Building the Kantorovich potential of four electrons on 11 sites of a triangular lattice

A finite lattice model has four electrons, at most one per site. Along two unit vectors at 60°, the sites are A (3,0), B (2,1), C (3,1), D (1,2), E (2,2), F (3,2), G (4,2), H (0,3), J (2,3), K (1,4), L (0,5):

     A
    B C
   D E F G
  H   J
     K
    L

The softened Coulomb pair energy 500/√(r² + 4) is rounded to w = 224, 189, 177, 151, 139, 125, 121, 104 at squared distances r² = 1, 3, 4, 7, 9, 12, 13, 19. The mean occupations are ρ = A 0.2, B 0.3, C 0.5, D 0.2, E 0.5, F 0.9, G 0.5, H 0.2, J 0.4, K 0.2, L 0.1. A plan is a mixture of configurations (lists of occupied sites) with these means, and V is the least mean repulsion of any plan. No quantum state with these occupations has less.

The pair energies are
    B   C   D   E   F   G   H   J   K   L
A 224 224 177 189 177 151 139 151 125 104
B     224 224 224 189 151 177 177 151 125
C         189 224 224 189 151 189 151 121
D             224 177 139 224 189 177 151
E                 224 177 189 224 189 151
F                     224 151 224 177 139
G                         121 189 151 121
H                             177 189 177
J                                 224 177
K                                     224

Given any potential u on the sites, call a configuration's repulsion minus its sum of u its net energy. If c is the lowest of the 330 net energies, averaging gives V ≥ c + Σ u_i ρ_i. Start from the Hartree potential Σ_{j≠i} w_ij ρ_j, rounded: u = A 668, B 708, C 706, D 709, E 732, F 633, G 630, H 618, J 722, K 660, L 561. The lowest is ADGK, with c = 920 − 668 − 709 − 630 − 660 = −1747, so V ≥ −1747 + 2692 = 945.

If every lowest configuration has at most k electrons in a set S, but ρ(S) > k, raising u on S by δ gains δ(ρ(S) − k), until a fuller configuration ties. Each step scans many sets for an S with a large gain. It lists the configurations that are lowest, then one that ties with them soonest and its present net energy.
1. S = F has ρ = 0.9 but gets none from ADGK. ADFK has 1 there, at 1010 − 668 − 709 − 633 − 660 = −1660, so δ = 87. Now u = (668, 708, 706, 709, 732, 720, 630, 618, 722, 660, 561), c = −1747, V ≥ 1023.3.
2. S = CEFG has ρ = 2.4 but gets 1 from ADFK, ADGK. CDGK has 2 there, at 996 − 706 − 709 − 630 − 660 = −1709, so δ = 38. Now u = (668, 708, 744, 709, 770, 758, 668, 618, 722, 660, 561), c = −1785, V ≥ 1076.5.
3. S = BCEFGJ has ρ = 3.1 but gets at most 2 from ADFK, ADGK, CDGK. BCGK has 3 there, at 1017 − 708 − 744 − 668 − 660 = −1763, so δ = 22. Now u = (668, 730, 766, 709, 792, 780, 690, 618, 744, 660, 561), c = −1829, V ≥ 1100.7.
4. S = EFHJ has ρ = 2 but gets at most 1 from BCGK, BEGK, CDGK. AEFK has 2 there, at 1081 − 668 − 792 − 780 − 660 = −1819, so δ = 10. Now u = (668, 730, 766, 709, 802, 790, 690, 628, 754, 660, 561), c = −1839, V ≥ 1110.7.
5. S = FG has ρ = 1.4 but gets 1 from AEFK, BEGK. BFGK has 2 there, at 1043 − 730 − 790 − 690 − 660 = −1827, so δ = 12. Now u = (668, 730, 766, 709, 802, 802, 702, 628, 754, 660, 561), c = −1851, V ≥ 1115.5.
6. S = FJ has ρ = 1.3 but gets at most 1 from AEFK, BEGK, BFGK. CDFJ has 2 there, at 1192 − 766 − 709 − 802 − 754 = −1839, so δ = 12. Now u = (668, 730, 766, 709, 802, 814, 702, 628, 766, 660, 561), c = −1863, V ≥ 1119.1.
7. S = ABCEGHJL has ρ = 2.7 but gets 2 from AEFK, BFGK, CDFJ. AEFJ has 3 there, at 1189 − 668 − 802 − 814 − 766 = −1861, so δ = 2. Now u = (670, 732, 768, 709, 804, 814, 704, 630, 768, 660, 563), c = −1867, V ≥ 1120.5.
8. S = ACFG has ρ = 2.1 but gets 2 from AEFJ, AEFK, AEFL, BFGH, BFGK, CDFJ. CFGH has 3 there, at 1060 − 768 − 814 − 704 − 630 = −1856, so δ = 11. Now u = (681, 732, 779, 709, 804, 825, 715, 630, 768, 660, 563), c = −1889, V ≥ 1121.6.
9. S = BCEGJ has ρ = 2.2 but gets at most 2 from AEFJ, AEFK, AEFL, BFGH, BFGK, CDFJ, CFGH. AEGJ has 3 there, at 1081 − 681 − 804 − 715 − 768 = −1887, so δ = 2. Now u = (681, 734, 781, 709, 806, 825, 717, 630, 770, 660, 563), c = −1893, V ≥ 1122.
10. S = BCEHJK has ρ = 2.1 but gets 2 from AEFJ, AEGJ, BEFG, BFGH, BFGK, CDFJ, CDGJ, CFGH. CFHJ has 3 there, at 1116 − 781 − 825 − 630 − 770 = −1890, so δ = 3. Now u = (681, 737, 784, 709, 809, 825, 717, 633, 773, 663, 563), c = −1899, V ≥ 1122.3.
11. S = CEK has ρ = 1.2 but gets at most 1 from AEFJ, AEGJ, BEFG, BFGH, BFGK, CDFJ, CDGJ, CFGH, CFHJ. CEFL has 2 there, at 1083 − 784 − 809 − 825 − 563 = −1898, so δ = 1. Now u = (681, 737, 785, 709, 810, 825, 717, 633, 773, 664, 563), c = −1900, V ≥ 1122.5.
12. S = DEHK has ρ = 1.1 but gets 1 from AEFJ, AEGJ, BEFG, BFGK, CDFJ, CDGJ, CEFL, CFGH, CFHJ. AEFK has 2 there, at 1081 − 681 − 810 − 825 − 664 = −1899, so δ = 1. Now u = (681, 737, 785, 710, 811, 825, 717, 634, 773, 665, 563), c = −1901, V ≥ 1122.6.

The lowest configurations can now be mixed into ρ, and such a plan attains the bound:
probability | configuration | repulsion | sum of u
0.2 | BEFG | 224 + 189 + 151 + 224 + 177 + 224 = 1189 | 3090
0.2 | CDFJ | 189 + 224 + 189 + 177 + 189 + 224 = 1192 | 3093
0.1 | AEFK | 189 + 177 + 125 + 224 + 189 + 177 = 1081 | 2982
0.1 | AEGJ | 189 + 151 + 151 + 177 + 224 + 189 = 1081 | 2982
0.1 | BFGK | 189 + 151 + 151 + 224 + 177 + 151 = 1043 | 2944
0.1 | CEFL | 224 + 224 + 121 + 224 + 151 + 139 = 1083 | 2984
0.1 | CFGH | 224 + 189 + 151 + 224 + 151 + 121 = 1060 | 2961
0.1 | CFHJ | 224 + 151 + 189 + 151 + 224 + 177 = 1116 | 3017
Hence V = 0.2·1189 + 0.2·1192 + 0.1·1081 + 0.1·1081 + 0.1·1043 + 0.1·1083 + 0.1·1060 + 0.1·1116 = 1122.6, which is 223.21 below the mean field, Σ_{i<j} w_ij ρ_i ρ_j = 1345.81. Relative to that 223.21, the gap was 80% initially, 9.8% after step 3, 1.6% after step 6, 0.27% after step 9 and 0.045% after step 11.

A state with this density exceeds V by its mean net energy above c. The next configurations are BFGH (1 above), BFGJ (3 above), DEFG (3 above), CEFK (4 above), CEGK (4 above) and AEFL (5 above), which ties with three others. So any state with this density, quantum or classical, whose repulsion is at most 1122.7 has at least 90% of its probability on the eleven lowest ones.